Order of two Bloch levels at M in a hexagonal lattice with space group P6₃mc

A particle in the infinite continuum has H = −∇² + V, with

V = 0.2 C₁ + 0.1 C₂
C₁ = sin 2z
C₂ = [sin x − sin y − sin(x − y)] sin z

The coordinates are the phases bᵢ·r of the cell's reciprocal basis, so ∇² = ∂x² + ∂x∂y + ∂y² + 0.25∂z², with energies in units of ħ²b₁²/2m. Reciprocal vectors G = (h, j, l) have integer entries, and |G|² = h² + hj + j² + 0.25l².

At Bloch vector k = (1/2, 0, 0), sector A is even under (x, y, z) → (x, x − y, z), and odd under (−x, −x + y, z + π). Sector B is even under (−x, −x + y, z + π) and (x, x − y, z). Bound their lowest levels, E_A and E_B, and Δ = E_B − E_A.

Bounds are rounded outwards (lower ones down, upper ones up). Percentages and bounds on Δ come from the printed numbers.

Term by term V ≥ −(0.2×1 + 0.1×3) = −0.5, and subdividing the cell proves V ≥ v = −0.401.

Sector A has symmetrized waves of kinetic energy 0.25, 0.5, 0.5, …, of which 15 are needed.

function | kinetic energy t | mean square
f₁ = sin(x/2) | 0.25 | 1/2
f₂ = cos(x/2) cos z | 0.5 | 1/4
f₃ = cos(x/2) sin z | 0.5 | 1/4
f₄ = cos(x/2 − y) cos z | 1 | 1/4
f₅ = cos(x/2 − y) sin z | 1 | 1/4
f₆ = sin(x/2) sin 2z | 1.25 | 1/4
f₇ = cos(3x/2 − y) cos z + cos(x/2 + y) cos z | 2 | 1/2
f₈ = cos(3x/2 − y) sin z + cos(x/2 + y) sin z | 2 | 1/2
f₉ = cos(3x/2) cos z | 2.5 | 1/4
f₁₀ = cos(3x/2) sin z | 2.5 | 1/4
f₁₁ = cos(x/2) cos 3z | 2.5 | 1/4
f₁₂ = cos(x/2 − y) cos 3z | 3 | 1/4
f₁₃ = cos(3x/2 − y) cos 3z + cos(x/2 + y) cos 3z | 4 | 1/2
f₁₄ = sin(x/2) cos 4z | 4.25 | 1/4
f₁₅ = cos(3x/2) cos 3z | 4.5 | 1/4

C₁f₁ = f₆
C₂f₁ = (1/2) f₃ − f₅ + (1/2) f₈ − (1/2) f₁₀
Vf₁ = 0.05 f₃ − 0.1 f₅ + 0.2 f₆ + 0.05 f₈ − 0.05 f₁₀
C₁f₆ = (1/2) f₁ − (1/2) f₁₄
C₂f₆ = (1/4) f₂ − (1/2) f₄ + (1/4) f₇ − (1/4) f₉ − (1/4) f₁₁ + (1/2) f₁₂ − (1/4) f₁₃ + (1/4) f₁₅
Vf₆ = 0.1 f₁ + 0.025 f₂ − 0.05 f₄ + 0.025 f₇ − 0.025 f₉ − 0.025 f₁₁ + 0.05 f₁₂ − 0.025 f₁₃ − 0.1 f₁₄ + 0.025 f₁₅

So f₁ has energy θ = 0.25, and squared couplings (after normalization) w₃ = 0.05²/2 = 0.00125, w₅ = 0.1²/2 = 0.005, w₆ = 0.2²/2 = 0.02, w₈ = 0.05² = 0.0025 and w₁₀ = 0.05²/2 = 0.00125. Orthogonal to f₁ and f₆, H ≥ t + v ≥ 0.5 − 0.401 = 0.099. So E = 0.089 is a lower bound if the Schur complement of H − E on f₁ and f₆ is nonnegative. Each other function lowers that by at most the product of its couplings over t + v − E, which leaves 1/2 × [[a, b], [b, c]], with
a = 0.161 − 0.00125/0.01 − 0.005/0.51 − 0.0025/1.51 − 0.00125/2.01 ≥ 0.0239
c = 0.5805 − 0.0003125/0.01 − 0.00125/0.51 − 0.000625/1.51 − 0.000625/2.01 − 0.00125/2.51 − 0.000625/3.51 − 0.005/3.76 − 0.0003125/4.01 ≥ 0.5439
b = 0.1
As a > 0 and ac ≥ b², E_A ≥ 0.089. From above, f₁ + u f₆ has energy (0.25 + 0.2 u + 0.625 u²)/(1 + 0.5 u²), and u = −0.2 gives E_A ≤ 0.231.

Sector B starts at t = 0.25, 0.5, 0.5, …, of which twelve are needed.

function | t | mean square
g₁ = cos(x/2) | 0.25 | 1/2
g₂ = sin(x/2) sin z | 0.5 | 1/4
g₃ = sin(x/2) cos z | 0.5 | 1/4
g₄ = cos(x/2) sin 2z | 1.25 | 1/4
g₅ = sin(3x/2 − y) sin z + sin(x/2 + y) sin z | 2 | 1/2
g₆ = sin(3x/2 − y) cos z + sin(x/2 + y) cos z | 2 | 1/2
g₇ = sin(3x/2) sin z | 2.5 | 1/4
g₈ = sin(3x/2) cos z | 2.5 | 1/4
g₉ = sin(x/2) cos 3z | 2.5 | 1/4
g₁₀ = sin(3x/2 − y) cos 3z + sin(x/2 + y) cos 3z | 4 | 1/2
g₁₁ = cos(x/2) cos 4z | 4.25 | 1/4
g₁₂ = sin(3x/2) cos 3z | 4.5 | 1/4

C₁g₁ = g₄
C₂g₁ = (1/2) g₂ − (1/2) g₅ + (1/2) g₇
Vg₁ = 0.05 g₂ + 0.2 g₄ − 0.05 g₅ + 0.05 g₇
C₁g₄ = (1/2) g₁ − (1/2) g₁₁
C₂g₄ = (1/4) g₃ − (1/4) g₆ + (1/4) g₈ − (1/4) g₉ + (1/4) g₁₀ − (1/4) g₁₂
Vg₄ = 0.1 g₁ + 0.025 g₃ − 0.025 g₆ + 0.025 g₈ − 0.025 g₉ + 0.025 g₁₀ − 0.1 g₁₁ − 0.025 g₁₂

Here θ = 0.25, and w₂ = 0.05²/2 = 0.00125, w₄ = 0.2²/2 = 0.02, w₅ = 0.05² = 0.0025 and w₇ = 0.05²/2 = 0.00125. Keeping g₁ and g₄, with E = 0.09 below 0.5 − 0.401:
a = 0.16 − 0.00125/0.009 − 0.0025/1.509 − 0.00125/2.009 ≥ 0.0188
c = 0.58 − 0.0003125/0.009 − 0.000625/1.509 − 0.000625/2.009 − 0.000625/3.509 − 0.005/3.759 − 0.0003125/4.009 ≥ 0.5429
b = 0.1
As a > 0 and ac ≥ b², E_B ≥ 0.09. From above, g₁ + u g₄ has energy (0.25 + 0.2 u + 0.625 u²)/(1 + 0.5 u²), and u = −0.2 gives E_B ≤ 0.231.

So far −0.141 ≤ Δ ≤ 0.142, which leaves the order open. Now let P project on a sector's n functions of least kinetic energy, listed above or not. Ritz's upper bound ignores the rest. Schur's lower bound keeps the couplings to them, but lowers V to −0.401 among them. Aronszajn's lowers W = V + 0.401 ≥ 0 to WP(PWP)⁻¹PW, and also bounds the second level, which Temple's inequality needs.

sector | n | Ritz (upper) | Schur | Aronszajn | Temple | (upper − best lower)/splitting | time
A | 1 | 0.25 | 0.08 | 0.09 | no bound | 2557% | 6 ms
A | 3 | 0.245 | 0.198 | 0.203 | 0.052 | 671% | 4 ms
A | 7 | 0.2184 | 0.2153 | 0.2154 | 0.1914 | 48% | 5 ms
A | 17 | 0.21612 | 0.21590 | 0.21591 | 0.21281 | 3.4% | 6 ms
A | 40 | 0.21593160 | 0.21593061 | 0.21593062 | 0.21590116 | 0.016% | 9 ms
A | 89 | 0.21593069 | 0.21593068 | 0.21593068 | 0.21593065 | 0.00016% | 45 ms
B | 1 | 0.25 | 0.08 | 0.09 | no bound | 2557% | 4 ms
B | 3 | 0.245 | 0.209 | 0.212 | −0.064 | 527% | 3 ms
B | 9 | 0.2245 | 0.2216 | 0.2217 | 0.1967 | 45% | 5 ms
B | 21 | 0.222260 | 0.222179 | 0.222180 | 0.220512 | 1.3% | 6 ms
B | 50 | 0.22218720 | 0.22218694 | 0.22218694 | 0.22217779 | 0.0042% | 9 ms
B | 111 | 0.22218697 | 0.22218696 | 0.22218696 | 0.22218695 | 0.00016% | 26 ms

Hence 0.00625627 ≤ Δ ≤ 0.00625629, and A is lower. Among all the levels at this k (uncertified), E_A is band 1 and E_B is band 2.

First-order perturbation theory gives Δ = 0, missing the splitting. Second order gives 0.25 − 0.00125/0.25 − 0.005/0.75 − 0.02/1 − 0.0025/1.75 − 0.00125/2.25 ≈ 0.21635 for A, which is provably too high, by about 6.7% of |Δ|. For B it gives 0.25 − 0.00125/0.25 − 0.02/1 − 0.0025/1.75 − 0.00125/2.25 ≈ 0.22302, which is provably too high, by about 13% of |Δ|.

Against E_B ≈ 0.222187, at n = 9 the Ritz value, 0.224487, is 0.002300 too high and the Schur bound, 0.221652, is 0.000535 too low. The omitted part of the state has mean kinetic energy 2.2 and mean potential −0.05 (uncertified), where the bound assumes −0.401. Giving every omitted function the least of their kinetic energies, 2, makes the Schur bound 0.221209, which multiplies its error by 1.8. Using the floor −0.5 instead makes the Schur bound 0.221454, which multiplies its error by 1.4.